The magnetization curve of the spin-½ Heisenberg strip of corner-sharing triangles with pendant spins

Each cell n ∈ ℤ has spins aₙ, bₙ and cₙ of length ½ (ħ = 1), and

H = H₀ − h Sᶻ_total, with H₀ = Σₙ [aₙ·bₙ + bₙ·aₙ₊₁ + 2 aₙ·aₙ₊₁ + 0.75 bₙ·cₙ].

Bound M, the ground state's Sᶻ per cell, for h ≥ 0.

Bounds on energies, M and h are rounded outwards (lower ones down, upper ones up). Widths come from the printed bounds.

Let e(h) be the ground-state energy per cell. At h = 3.6, the translates of

K = a₁·b₁ + b₁·a₂ + 2 a₁·a₂ + 0.75 b₁·c₁ − 1.8 aᶻ₁ − 1.8 aᶻ₂ − 3.6 bᶻ₁ − 3.6 cᶻ₁

add up to H. The sectors of K begin at 6.5875 for total Sᶻ = −2 (1 state), 1.333 for −1 (4), −2.0625 for 0 (6), −4.9125 for 1 (4) and −4.2125 for 2 (1). So e(3.6) ≥ −4.9125.

Below, L ≤ e comes in the same way from clusters of up to ten spins, with the best added operator that cancels between translates. These are separate certificates, which are not printed, and L(3.6) = −4.579 improves on the bound from K. A matrix-product state with ⟨H₀⟩ ≤ ε and magnetization m (both rounded safely) gives e ≤ U = ε − hm, rounded up. Reversing all spins shows that M ≥ 0 for h > 0. A ground state at h is a trial state at h′, so (h′ − h)M ≤ U(h) − L(h′), and the best h′ on each side gives the last column. A cluster certificate proves M = 1.5 for h > 5.001.

h | ε | m | U | L | proved M
0 | −1.5029 | 0 | −1.5029 | −1.601 | within ±0.18
0.4 | −1.4944 | 0.0408 | −1.5107 | −1.601 | 0 to 0.33
0.8 | −0.817 | 0.9136 | −1.5478 | −1.642 | 0 to 1.07
1.2 | −0.7384 | 1 | −1.9384 | −2.035 | 0.74 to 1.09
1.6 | −0.7114 | 1.0183 | −2.3406 | −2.436 | 0.87 to 1.12
2 | −0.662 | 1.0458 | −2.7536 | −2.84 | 0.92 to 1.14
2.4 | −0.5985 | 1.0746 | −3.1775 | −3.248 | 0.95 to 1.17
2.8 | −0.5185 | 1.1053 | −3.6133 | −3.674 | 0.98 to 1.21
3.2 | −0.4175 | 1.139 | −4.0623 | −4.117 | 1.01 to 1.26
3.6 | −0.2886 | 1.1768 | −4.525 | −4.579 | 1.06 to 1.29
4 | −0.119 | 1.2214 | −5.0046 | −5.063 | 1.10 to 1.33
4.4 | 0.1178 | 1.2776 | −5.5036 | −5.563 | 1.15 to 1.39
4.8 | 0.5244 | 1.3656 | −6.0304 | −6.063 | 1.20 to 1.46
5.2 | 1.1875 | 1.5 | −6.6125 | −6.6125 | 1.5

The trial magnetization rises at every step of this grid until it saturates.

At h = 2.4, the rows 0.8 and 3.6 give (−1.642 + 3.1775)/1.6 ≤ M ≤ (−3.1775 + 4.579)/1.2. That interval depends on the cluster (a run of sites in the order a₁, b₁, c₁, a₂, …) as follows.

best of up to three clusters of each length, by the sum of both L | L(0.8) | L(3.6) | M(2.4) | width, as a part of saturation | time
a₁…a₂ | −2.113 | −4.9125 | 0.66 to 1.45 | 53% | 0.07 s
a₁…b₂ | −2.113 | −4.913 | 0.66 to 1.45 | 53% | 0.1 s
a₁…c₂ | −2.113 | −4.913 | 0.66 to 1.45 | 53% | 0.1 s
a₁…a₃ | −1.665 | −4.68 | 0.94 to 1.26 | 21% | 0.3 s
a₁…b₃ | −1.659 | −4.68 | 0.94 to 1.26 | 21% | 0.6 s
a₁…c₃ | −1.654 | −4.68 | 0.95 to 1.26 | 21% | 2 s
first table (up to 10 spins) | −1.642 | −4.579 | 0.95 to 1.17 | 15% | 13 s

The rounded table can't prove an exactly flat plateau, but it limits how wide one can be. A state of magnetization M has ⟨H₀⟩ ≥ L + hM for every row of the first table. To be a ground state it must lie at or below every trial energy, which is possible only between the fields listed here for chosen values of M.

M | ⟨H₀⟩ ≥ | lowest h | highest h
0 | −1.601 | 0 | (−0.817 + 1.601)/0.9136 ≤ 0.86
1/2 | −1.242 | (−1.242 + 1.4944)/(0.5 − 0.0408) ≥ 0.54 | (−0.7384 + 1.242)/(1 − 0.5) ≤ 1.01
1 | −0.835 | (−0.835 + 1.4944)/(1 − 0.0408) ≥ 0.68 | (−0.4175 + 0.835)/(1.139 − 1) ≤ 3.01